Certifying the spin gap of a C₁₁H₁₁ radical with one hexagon in the Pariser–Parr–Pople model

The molecule is C₁₁H₁₁, with the SMILES [CH2]C(=C)c1cccc(C=C)c1. Its 11 carbons, numbered in that order, have one π orbital each, and the 11 bonds are 1–2–3, 4–5–…–10, 2–4, 4–11 and 8–11. The Hamiltonian is H = −t Σ hᵢⱼ + U Σ nᵢ↑nᵢ↓ + Σ Vᵢⱼ(nᵢ − 1)(nⱼ − 1), where hᵢⱼ = Σσ (c†ᵢσ cⱼσ + h.c.) hops along a bond. Here t = 2.4 eV and U = 8 eV. The geometry is idealized as flat, with bonds of 1.4 Å, regular rings, radial bonds from the rings and 120° angles in the chains; 1–2–4–5 and 11–8–9–10 are trans. The last sum has each pair of atoms once. At r Å apart, Vᵢⱼ is the screened form U/(2√(1 + 0.6117r²)) rounded to 0.01 eV, which at the shortest distances gives 2.70 eV at 1.40 Å, 1.87 eV at 2.42 Å and 1.66 eV at 2.80 Å.

For 11 π electrons in this finite lattice model, E(S) is the lowest energy with total spin S. Which spin lies lowest, and by how much?

Bounds are rounded outwards (lower ones down, upper ones up). Gaps and percentages come from the rounded numbers.

The Hückel levels are ±5.422, ±4.200, ±3.131, ±2.018, ±1.565 and 0 eV, so 11 free electrons leave an open shell, with one in the orbital at 0 eV. That level is spanned by |1⟩ − |3⟩. Atoms 1, 3, 4, 6, 8 and 10 form one sublattice, against five in the other, so Ovchinnikov's rule suggests S = 1/2. The table has the first four of the six possible spins.

S | multiplets | free electrons | E(S) ≤ (Lanczos vector)
1/2 | 104,544 | −32.67 | −20.885
3/2 | 81,675 | −29.54 | −18.778
5/2 | 24,200 | −25.51 | −16.131
7/2 | 2,904 | −19.24 | −12.165

The trial states suggest Δ = E(3/2) − E(1/2) ≈ 2.107 eV, but a positive lower bound on Δ needs a lower bound on E(3/2) above −20.885 eV. We minimize ⟨H⟩ over moments for which ⟨A†B⟩ is a positive semidefinite matrix, and verify the dual solution in interval arithmetic. The sector enters as ⟨A†Z⟩ = 0 for Z = Σnᵢ − 11 and the total Sᶻ − S and S⁺, which annihilate a multiplet's top state. Moments are averaged over particle–hole conjugation. Rung 0 draws A and B from 1, cᵢσ, nᵢ, nᵢ↑nᵢ↓, cᵢ↑cᵢ↓ and the spins Sᵢ, and each later rung adds a family, all together with adjoints, spin-rotated images and i ↔ j.

rung | added | moments | seconds | E(1/2) ≥ | E(3/2) ≥ | Δ ≥ | Δ ≤
0 | – | 462 and 462 | 0.4 | −32.672 | −29.542 | −8.657 | 13.894
1 | nᵢ↓cᵢ↑ on the 11 atoms | 627 and 627 | 0.7 | −23.049 | −21.235 | −0.350 | 4.271
2 | c†ᵢσ cⱼσ′ and cᵢσ cⱼσ′ on the 11 bonds | 1547 and 1547 | 6.4 | −22.044 | −20.206 | 0.679 | 3.266
3 | Sᶻᵢcⱼ↑ + S⁻ᵢcⱼ↓ on the 11 bonds | 2107 and 2107 | 15 | −21.450 | −19.593 | 1.292 | 2.672
4 | nᵢcⱼ↑ on the 11 bonds | 3009 and 3009 | 36 | −21.339 | −19.456 | 1.429 | 2.561
5 | c†ⱼ↓cᵢ↑cᵢ↓ on the 11 bonds | 4239 and 4239 | 84 | −21.254 | −19.366 | 1.519 | 2.476

Rung 2 is the first to prove Δ > 0, and the last bracket is 45% as wide as the expected gap. For the other spins, rung 1 without the condition on S⁺ gives E(S) ≥ −18.188 eV for all S ≥ 5/2. So the ground state is a doublet, as the sublattice count suggested, and these bounds put every other spin at least 1.519 eV higher. The differences of each rung's two lower bounds, 1.814, 1.838, 1.857, 1.883 and 1.888 eV from rung 1 on, are only estimates. At rung 3, a rotation-invariant mixture with only ⟨S²⟩ ≥ 15/4 has 1008 moments and gives E(3/2) ≥ −21.516 eV, a loss of 1.923 eV. Keeping Sᶻ = 3/2 but dropping the condition on S⁺ gives −19.596 eV, a loss of 0.003 eV.

Some uncertified moments at rung 5, beside the trial states', are:

moment | S = 1/2, optimum | S = 1/2, trial | S = 3/2, optimum | S = 3/2, trial
⟨Sᶻ₁⟩ | 0.266 | 0.295 | 0.319 | 0.307
⟨Sᶻ₂⟩ | −0.061 | −0.078 | −0.045 | −0.069
⟨Sᶻ₃⟩ | 0.266 | 0.295 | 0.319 | 0.307
⟨Sᶻ₄⟩ | 0.015 | 0.016 | 0.060 | 0.033
⟨Sᶻ₅⟩ | −0.002 | −0.015 | 0.134 | 0.157
⟨Sᶻ₆⟩ | 0.004 | 0.007 | 0.022 | −0.013
⟨Sᶻ₇⟩ | 0.001 | −0.012 | 0.135 | 0.144
⟨Sᶻ₈⟩ | 0.005 | 0.006 | 0.055 | 0.060
⟨h₁₂⟩ | 1.181 | 1.197 | 1.089 | 1.155
⟨h₂₃⟩ | 1.180 | 1.197 | 1.088 | 1.154
⟨h₂₄⟩ | 0.708 | 0.639 | 0.841 | 0.719
⟨h₄₅⟩ | 1.146 | 1.167 | 0.951 | 0.937
⟨h₄,₁₁⟩ | 1.167 | 1.192 | 1.074 | 1.194
⟨h₅₆⟩ | 1.238 | 1.244 | 1.142 | 1.129
⟨h₆₇⟩ | 1.235 | 1.248 | 1.189 | 1.257
⟨h₇₈⟩ | 1.140 | 1.157 | 0.884 | 0.804
electrons per orbital at −2.018 | 1.848 | 1.878 | 1.646 | 1.752
electrons per orbital at −1.565 | 1.821 | 1.859 | 1.285 | 1.185
electrons per orbital at 0.000 | 1.000 | 1.000 | 1.000 | 1.000
electrons per orbital at 1.565 | 0.179 | 0.141 | 0.715 | 0.815
electrons per orbital at 2.018 | 0.152 | 0.122 | 0.354 | 0.248

For the plain Hubbard model on the same graph, in units of t, the first rungs give these lower bounds on Δ.

model | E(1/2) ≤ | E(3/2) ≤ | difference | rung 1 | rung 2 | rung 3
Hubbard, U = 1t | −11.194 | −10.084 | 1.110 | 0.854 | 0.884 | 0.999
Hubbard, U = 2t | −9.181 | −8.265 | 0.916 | 0.360 | 0.436 | 0.686
Hubbard, U = 4t | −6.293 | −5.715 | 0.578 | −0.307 | −0.182 | 0.223